Interstitial ordering on the pyrochlore lattice, with a hard core and V₄

The infinite pyrochlore lattice has sites (0,0,0), (1,1,0), (1,0,1), (0,1,1), repeated with periods (2,2,0), (2,0,2) and (0,2,2), with metric R² = x² + y² + z². Each site has an occupation n = 0 or 1, and H = Σ V nᵢnⱼ, counting each pair once, with couplings labelled by symmetry class. No two particles may form a pair of class 1, 2, 3 or 3′. The particles model guest atoms in the octahedral sites of a spinel framework, ignoring any lower symmetry of the host.

class | R² | example | pairs per site
1 | 2 | (0,0,0) to (1,1,0) | 3
2 | 6 | (0,0,0) to (2,−1,1) | 6
3 | 8 | (0,0,0) to (−2,2,0), no site at its midpoint | 3
3′ | 8 | (0,0,0) to (2,2,0), a site at its midpoint | 3
4 | 10 | (0,0,0) to (−3,1,0) | 6

Bound the least energy per site E₀ at each filling θ from 0 to close packing, for V₄ = 1.

With spatial averages θ = ⟨n⟩ and P = ⟨nᵢnⱼ⟩, the energy per site is E = 6V₄P₄. An inequality that holds in every state of a small cluster can be averaged over all the cluster's symmetry images. That makes it a linear constraint on these moments in any configuration, periodic or not. Below, a, b, c, … are the values on a cluster's sites, in order, and brackets give the classes of their pairs. Coexisting domains of two structures attain the chord between their points (θ, E). Kanamori's method proves a chord to be E₀ by writing E minus the chord as a sum of nonnegative terms.

For V₄ = 1, E = 6P₄. A search of periodic cells suggests these structures, with moments (θ, P₄):
I: the empty lattice; (0, 0); E = 0
II: particles only where 3x + z ≡ 1 mod 12 (24-site cell); (1/12, 0); E = 0
III: particles only at (1,3,−2), (0,0,0), (2,3,1), (3,0,3), with periods (4,0,0), (2,6,0), (2,0,6) (36-site cell); (1/9, 1/36); E = 1/6

Chord I–II is exact, as E = 6P₄ ≥ 0.
On the 12-site cluster a (1,1,0), b (2,2,0), c (1,0,1), d (0,1,1), e (3,2,1), f (2,3,1), g (2,0,2), k (3,1,2), l (0,2,2), m (1,3,2), o (2,1,3), p (1,2,3) [54 pairs excluded; ao, ap, bo, bp, cf, cm, de, dk, el, fg, gm, kl in class 4], the integer N = a+b+c+d+e+f+g+k+l+m+o+p has ⟨N⟩ = 12θ and ⟨N²⟩ = 12θ + 24P₄, so (N−1)(N−2) ≥ 0 gives L₁ = 1 − 12θ + 12P₄ ≥ 0.
Chord II–III is exact, as E − (6θ − 1/2) = (1/2)L₁ ≥ 0.
On the 25-site cluster a (2,0,−2), b (3,1,−2), c (0,2,−2), d (1,3,−2), e (0,−1,−1), f (−1,0,−1), g (3,0,−1), k (2,1,−1), l (1,2,−1), m (0,3,−1), o (−1,−1,0), p (0,0,0), r (1,1,0), s (2,2,0), t (3,3,0), u (2,−1,1), v (1,0,1), w (0,1,1), β (−1,2,1), γ (3,2,1), ζ (2,3,1), η (1,−1,2), κ (2,0,2), ξ (−1,1,2), π (0,2,2), add these lines, whose means follow the arrows:
  −2(a + c + e + f + g + m + u + β + γ + ζ + κ + π) − 5(k + l + p + s + v + w) − 6r → −60θ
  ad + av + bc + bγ + cw + dζ + el + eη + fk + fξ + gp + gt + kκ + lπ + mp + mt + ou + oβ + su + sβ + vζ + wγ + ηπ + κξ → 24P₄
  am + at + aw + aγ + bm + bζ + cg + ct + cv + cζ + dg + dγ + es + eβ + eκ + eξ + fs + fu + fη + fπ + gw + gζ + kβ + kπ + lu + lκ + mv + mγ + oκ + oπ + pγ + pζ + uξ + uπ + βη + βκ − (bp + bv + dp + dw + ko + kη + lo + lξ + sη + sξ + tv + tw) − 2(ao + be + bu + co + df + dβ + gη + mξ + tκ + tπ + γη + ζξ) → 0, in a further class 5, with R² = 14
  aζ + cγ + eπ + fκ + gm + uβ − (bw + dv + kξ + lη + os + pt) → 0, in a further class 7′, with R² = 18
Over 1,361 allowed states the least sum is −6, so L₂ = 1 − 10θ + 4P₄ ≥ 0.
On a cluster of 24 sites, optimized weights (not listed), checked on all 360 allowed states, give L₃ = 5 − 42θ − 6P₄ ≥ 0.
Also 13/114 − θ = (1/38)L₂ + (1/57)L₃, so close packing lies between 1/9 and 13/114.

So at chemical potential μ the ground state has θ = 1/12 for 0 < μ < 6. A linear program at fixed θ also bounds E₀, starting from the range that the one-site moment leaves each term alone (Fréchet's inequalities). The table gives its bound at the θ of II and III as larger clusters are admitted, and the worst gap there, relative to |E| = 1/6 of III.

θ | 1/12 | 1/9 | gap
each term alone (Fréchet) | 0 | 0 | 100%
plus L on ≤ 12 sites | 0 | 1/6 | 0
plus L on ≤ 24 sites | 0 | 1/6 | 0
plus L on ≤ 25 sites | 0 | 1/6 | 0

The searches whose results were kept took 0.9 s, with candidate clusters and inequalities already listed.